Density-matrix bounds for H₂NN and Br₂ at infinite separation

A is singlet isodiazene (H₂NN). The model geometry, chosen for the singlet, is planar C2v, with these bond lengths in Å: N1–N2 1.20; N1–H1, N1–H2 1.05. Angle: H1–N1–H2 111°. H_A is its Coulomb Hamiltonian in the natural orbitals of a ¹A₁ CASSCF(6,5)/cc-pVDZ solution (C2v labels), with 5 inner orbitals (3 a₁, 2 b₂) kept full. It is counted from the determinant with occupations |22200⟩, at −109.9726 hartree.
1 (a₁): mainly s; N2 2s 81%, N1 2p 14%
2 (a₁): σ(N1–N2); N2 2p 55%, N1 2p 30%
3 (b₁): π(N1–N2); N1 2p 70%, N2 2p 30%
4 (b₁): π*(N1–N2); N2 2p 69%, N1 2p 29%
5 (a₁): σ*(N1–N2); N2 2p 39%, N1 2p 24%, N1 2s 19%

B is dibromine (Br₂). The bond length is set to 2.30 Å. H_B is its Coulomb Hamiltonian in the natural orbitals of a ¹Ag CASSCF(2,2)/def2-TZVP solution (D2h labels), with 34 inner orbitals (8 ag, 1 b₁g, 4 b₂g, 4 b₃g, 1 au, 8 b₁u, 4 b₂u, 4 b₃u) kept full. It is counted from the determinant with occupations |20⟩, at −5144.8199 hartree.
6 (ag): σ; Br 4p 96%
7 (b₁u): σ*; Br 4p 93%

E is the lowest energy, in millihartree (mEh), of H = H_A + H_B with 8 electrons, in any spin and shared in any way between these fixed orbitals. This finite model is defined by its integrals in double precision, and its lower bounds say nothing about the continuum. Does a lower bound for the whole equal the sum of those for the parts?

Energy bounds are rounded outwards (lower ones down, upper ones up). The gaps and percentages that follow come from the printed numbers.

⟨H⟩ is linear in the one- and two-electron density matrices (the moments), so its minimum under conditions that every state obeys is a lower bound, here certified in interval arithmetic. The minimizing moments are called the optimum. With annihilators a, occupations n = a†a and their total N, ⟨Y†Y⟩ ≥ 0 for any linear combination Y of monomials aa (D), a†a† (Q) or a†a (G). For aaa (T1) or a†aa (T2), the three-electron terms cancel in ⟨Y†Y + YY†⟩ ≥ 0. T2′ is ⟨Y†Y + CC†⟩ ≥ 0, where C is of type a†aa and Y adds single annihilators to it.

With 6 electrons, A's lowest singlet has the leading weights |22200⟩ 0.963, |22020⟩ 0.018, |21111⟩ 0.010, |20202⟩ 0.0035. With 2 electrons, B's lowest singlet has the leading weights |20⟩ 0.971, |02⟩ 0.029. H conserves N_A, the number of electrons on A, so each part can be bounded alone at each charge, by DQG from below and full CI from above.
N_A | charges | spins of the trial states | E_A in | E_B in | sum in
4 | H₂NN²⁺ + Br₂²⁻ | 1, 0 | [1488.8, 1499.7] | [507.2, 507.3] | [1996.0, 2007.0]
5 | H₂NN⁺ + Br₂⁻ | 1/2, 1/2 | [456.5, 482.7] | [54.4, 54.5] | [510.9, 537.2]
6 | H₂NN + Br₂ | 0, 0 | [−69.676, −66.699] | [−20.025, −20.024] | [−89.701, −86.723]
7 | H₂NN⁻ + Br₂⁺ | 1/2, 1/2 | [256.3, 257.9] | [535.9, 536.0] | [792.2, 793.9]
8 | H₂NN²⁻ + Br₂²⁺ | 0, 0 | [1189.2, 1189.3] | [1459.8, 1459.9] | [2649.0, 2649.2]
So −89.701 ≤ E ≤ −86.723, and this model's lowest split is H₂NN + Br₂. T1 and T2′ on each part raise the lower bound to −86.788. The trial energy of H₂NN⁺ + Br₂⁻ is 623.923 mEh higher. This transfer energy is not the real species', since the orbitals were optimized for H₂NN + Br₂, and favour those charges. The correlation energy, −E, is thus 86.723 mEh.

Now bound all 7 orbitals together, with spin-averaged moments and only ⟨X(N − 8)⟩ = 0 for X = 1 or a†a. The integer cuts are ⟨(N_A − j)(N_A − j − 1)⟩ ≥ 0 for whole j, which hold since no integer lies between j and j + 1. Gaps are to the numerically exact trial energy, −86.723. The last four columns are rounded, uncertified moments of each optimum.
conditions | E ≥ | gap over correlation energy | seconds | ⟨N_A⟩ | its variance | ⟨H_A⟩ | ⟨H_B⟩
DQ | −580 | 569% | 0.06 | 6.000 | −2.000 | −514.1 | −65.2
DQ, and variance ≥ 0 | −245.4 | 183% | 0.06 | 5.920 | 0.000 | −228.8 | −16.5
DQG | −90.34 | 4.2% | 0.1 | 5.998 | 0.002 | −70.4 | −19.9
DQG+T1 | −87.953 | 1.4% | 0.3 | 6.000 | 0.000 | −67.9 | −20.0
DQG, plus T1 and T2′ on each part | −86.872 | 0.17% | 0.3 | 6.000 | 0.000 | −66.9 | −20.0
DQG+T1+T2′ | −86.788 | 0.075% | 0.8 | 6.000 | 0.000 | −66.8 | −20.0
DQG and integer cuts | −90.33 | 4.2% | 0.2 | 5.998 | 0.002 | −70.4 | −19.9
DQG+T1+T2′ and integer cuts | −86.788 | 0.075% | 0.8 | 6.000 | 0.000 | −66.8 | −20.0

DQ allows a negative variance, which G forbids with Y = N_A − 6.000. Variance ≥ 0 alone brings 68% of G's gain. DQG on the whole is 0.639 mEh (0.74% of the correlation energy) below DQG on the parts. Its occupations are 1.99, 1.98, 1.95, 0.06, 0.02, 1.94, 0.06, against 1.99, 1.98, 1.95, 0.06, 0.02, 1.94, 0.06 in Ψ, the product of the two trial states, each averaged over its spin. The line through A's lower bounds at 5 and 6 electrons passes under those at every other charge, shown or not, so H_A ≥ 456.5 − 526.176(N_A − 5). At ⟨N_A⟩ − 5 = 0.9982 that asks for −68.8, and the optimum's −70.4 breaks it.

The DQG optimum violates T1 within one part, for example on orbitals 2 [A: σ(N1–N2)], 3 [A: π(N1–N2)], 4 [A: π*(N1–N2)] and 5 [A: σ*(N1–N2)]. Take Y₁ = a₄↓a₄↑a₂↑ and Y₂ = a₅↑a₄↑a₃↓ (braces are anticommutators).
rounded mean of | Ψ | DQG
{Y₁†, Y₁} = n₂↑n₄↑n₄↓ + (1−n₂↑)(1−n₄↑)(1−n₄↓) = 1 − n₂↑ − n₄↑ − n₄↓ + n₂↑n₄↑ + n₂↑n₄↓ + n₄↑n₄↓ | 0.0249 | 0.0259
{Y₂†, Y₂} = n₃↓n₄↑n₅↑ + (1−n₃↓)(1−n₄↑)(1−n₅↑) | 0.0034 | 0.0011
{Y₁†, Y₂} = [n₄↑ + (1−n₄↑)]a†₂↑a†₄↓a₅↑a₃↓ = a†₂↑a†₄↓a₅↑a₃↓ | 0.0080 | 0.0083
In the last column the cross term's size exceeds the Cauchy–Schwarz limit √(0.0259×0.0011) = 0.0053. For Y = Y₁ − 3Y₂, ⟨Y†Y + YY†⟩ = 0.0259 + 9×0.0011 − 6×0.0083 = −0.0140, against 0.0075 in Ψ. Adding this 2×2 block gives E ≥ −90.14, closing 5.5% of the gap.

The DQG optimum violates T2 within one part, for example on orbitals 2 [A: σ(N1–N2)], 3 [A: π(N1–N2)], 4 [A: π*(N1–N2)] and 5 [A: σ*(N1–N2)]. Take Y₁ = a†₂↓a₅↑a₃↑ and Y₂ = a†₅↓a₅↑a₄↑.
rounded mean of | Ψ | DQG
{Y₁†, Y₁} = (1−n₂↓)n₃↑n₅↑ + n₂↓(1−n₃↑)(1−n₅↑) = n₂↓ − n₂↓n₃↑ − n₂↓n₅↑ + n₃↑n₅↑ | 0.0219 | 0.0232
{Y₂†, Y₂} = n₄↑n₅↑(1−n₅↓) + (1−n₄↑)(1−n₅↑)n₅↓ | 0.0036 | 0.0008
{Y₁†, Y₂} = [n₅↑ + (1−n₅↑)]a†₃↑a†₅↓a₄↑a₂↓ = a†₃↑a†₅↓a₄↑a₂↓ | 0.0080 | 0.0083
In the last column the cross term's size exceeds the Cauchy–Schwarz limit √(0.0232×0.0008) = 0.0043. For Y = Y₁ − 2Y₂, ⟨Y†Y + YY†⟩ = 0.0232 + 4×0.0008 − 4×0.0083 = −0.0068, against 0.0043 in Ψ. Adding this 2×2 block gives E ≥ −89.78, closing 15% of the gap. Some other tries are left out.